Seven s and d bosons between the U(5), O(6) and SU(3) limits: the lowest L = 0 level

In the interacting boson model of a nucleus, seven bosons occupy one s and five d states. With n_d the number of d bosons, d̃_m = (−1)^m d_(−m) and T_k = [d† × d̃] coupled to rank k,
H = 14 n_d − Q·Q − T₄·T₄, Q = d†s + s†d̃ − 0.6 (√7/2) T₂,
in units of the quadrupole strength. Bound E, the lowest energy with angular momentum L = 0.

After allowing for any numerical error, bounds are rounded outwards (lower ones down, upper ones up), and gaps come from the printed numbers. In the pair matrices, diagonal elements are rounded down, and the others away from zero.

Q = 0.4 Q′ + 0.6 Q″ mixes generators of O(6) and SU(3), so Q·Q = 0.4 Q′·Q′ + 0.6 Q″·Q″ − 0.42 T₂·T₂. In the labels σ of O(6) and τ of O(5), Q′·Q′ = σ(σ + 4) − τ(τ + 3), while Q″·Q″ = C/2 − 3L(L + 1)/8 with the SU(3) Casimir C = λ² + μ² + λμ + 3λ + 3μ, and T₂·T₂ = [4n_d(n_d + 5) − 4τ(τ + 3) + L(L + 1)]/14. Also T₄·T₄ = 18n_d(n_d + 5)/35 − [3τ(τ + 3) + L(L + 1)]/14. So at L = 0, H = f − 0.4 σ(σ + 4) − 0.3 C, with f = (421/35) n_d − (69/175) n_d² + (173/350) τ(τ + 3), and E is at least the sum of the parts' minima. This L allows τ = 0, 3, 6 with n_d = τ, τ + 2, …, and f is least at n_d = 0, τ = 0. With σ ≤ 7 and C ≤ 14·17 (at λ = 14, μ = 0), E ≥ 0 − 30.8 − 71.4 ≥ −102.20. The first two parts both conserve τ, and together are tridiagonal in n_d, since σ(σ + 4) = 7·11 − P†P with P = d̃·d̃ − s². At τ = 0 the diagonal is (−14, 3.68, 4306/175, 8536/175) and the off-diagonal −0.4·(√420, √560, √324), with no eigenvalue below −17.53. Next, τ = 3 has none below 13.67 and τ = 6 none below 53.86. So E ≥ −17.53 − 71.4 ≥ −88.93.

H is also a sum over 21 pairs, once one-body terms are shared among 6 partners. On the pair states (s², d²) of spin 0, (sd, d²) of spin 2 and d² of spin 4, the pair Hamiltonian, rounded so that its lowest eigenvalues can only fall, is [−1.6667, −4.4722; −4.4722, −1.3367], [−1.0717, 2.245; 2.245, 2.7647] and 3.1347, with lowest eigenvalues ≥ −5.977, −2.1064 and 3.1347. So E ≥ 21·(−5.977) ≥ −125.52. Fixing ⟨L·L⟩ = 0 gives −79.73. That optimum is no state, since its unrounded moments give ⟨|d†s − s†d̃|²⟩ ≈ −35 and ⟨T₃·T₃⟩ ≈ −5.5.

Squares of one-body operators can't be negative, so they can be subtracted from H first, as can any multiple of L·L, which vanishes in this sector. The best choice, rounded, is O₁†·O₁ + 0.04 T₃·T₃ + 0.61 L·L, with O₁ = −0.4 d†s + 0.74 s†d̃ + 0.13 (√7/2) T₂. The pair matrices become [−1.9334, −3.1484; −3.1484, 4.6051], [−2.6282, 2.1624; 2.1624, 4.9423] and −3.2012, with lowest eigenvalues ≥ −3.203, −3.2024 and −3.2012. So E ≥ 21·(−3.203) ≥ −67.27. Unrounded, the bound is −67.26. Reoptimized, it falls to −70.28 without the squares of rank 2, while any other one kind can be left out to these digits.

The lowest L = 0 states of the three symmetry limits, and diagonalization (72 states), give upper bounds. The relaxations' moments are uncertified.
source | bound on E | ⟨n_d⟩ | ⟨n_d²⟩ | ⟨Q·Q⟩ | ⟨T₄·T₄⟩
U(5) vibrator | ≤ −34.99 | 0 | 0 | 35.00 | 0
O(6) γ-soft rotor | ≤ −55.61 | 2.63 | 9.00 | 80.98 | 11.38
SU(3) rotor | ≤ −51.99 | 4.31 | 20.36 | 92.43 | 19.87
diagonalization | ≤ −64.84 | 2.31 | 7.74 | 87.85 | 9.40
with squares (30 ms) | ≥ −67.26 | 2.39 | 8.74 | 90.07 | 10.64
pairs and L·L (20 ms) | ≥ −79.73 | 2.18 | 15.29 | 94.48 | 15.82
So −67.26 ≤ E ≤ −64.84, with the lower bound from the unrounded squares, which aren't printed. Relative to the quadrupole energy 87.85, the gaps are 43% for the separate Casimirs, 27% for the tridiagonal bound, 17% for pairs with ⟨L·L⟩ fixed and 2.8% with squares.

Two lower bounds and the upper bound, for even L up to 8:
L | tridiagonal | with squares | E ≤
0 | −88.93 | −67.26 | −64.84
2 | −77.84 | −63.58 | −59.20
4 | −62.80 | −54.98 | −48.26
6 | −44.02 | −41.43 | −32.76
8 | −21.65 | −22.90 | −13.21
E(2) − E(0) lies between 1.26 and 8.06, and the ratio [E(4) − E(0)]/[E(2) − E(0)] between 1.52 and 13.16.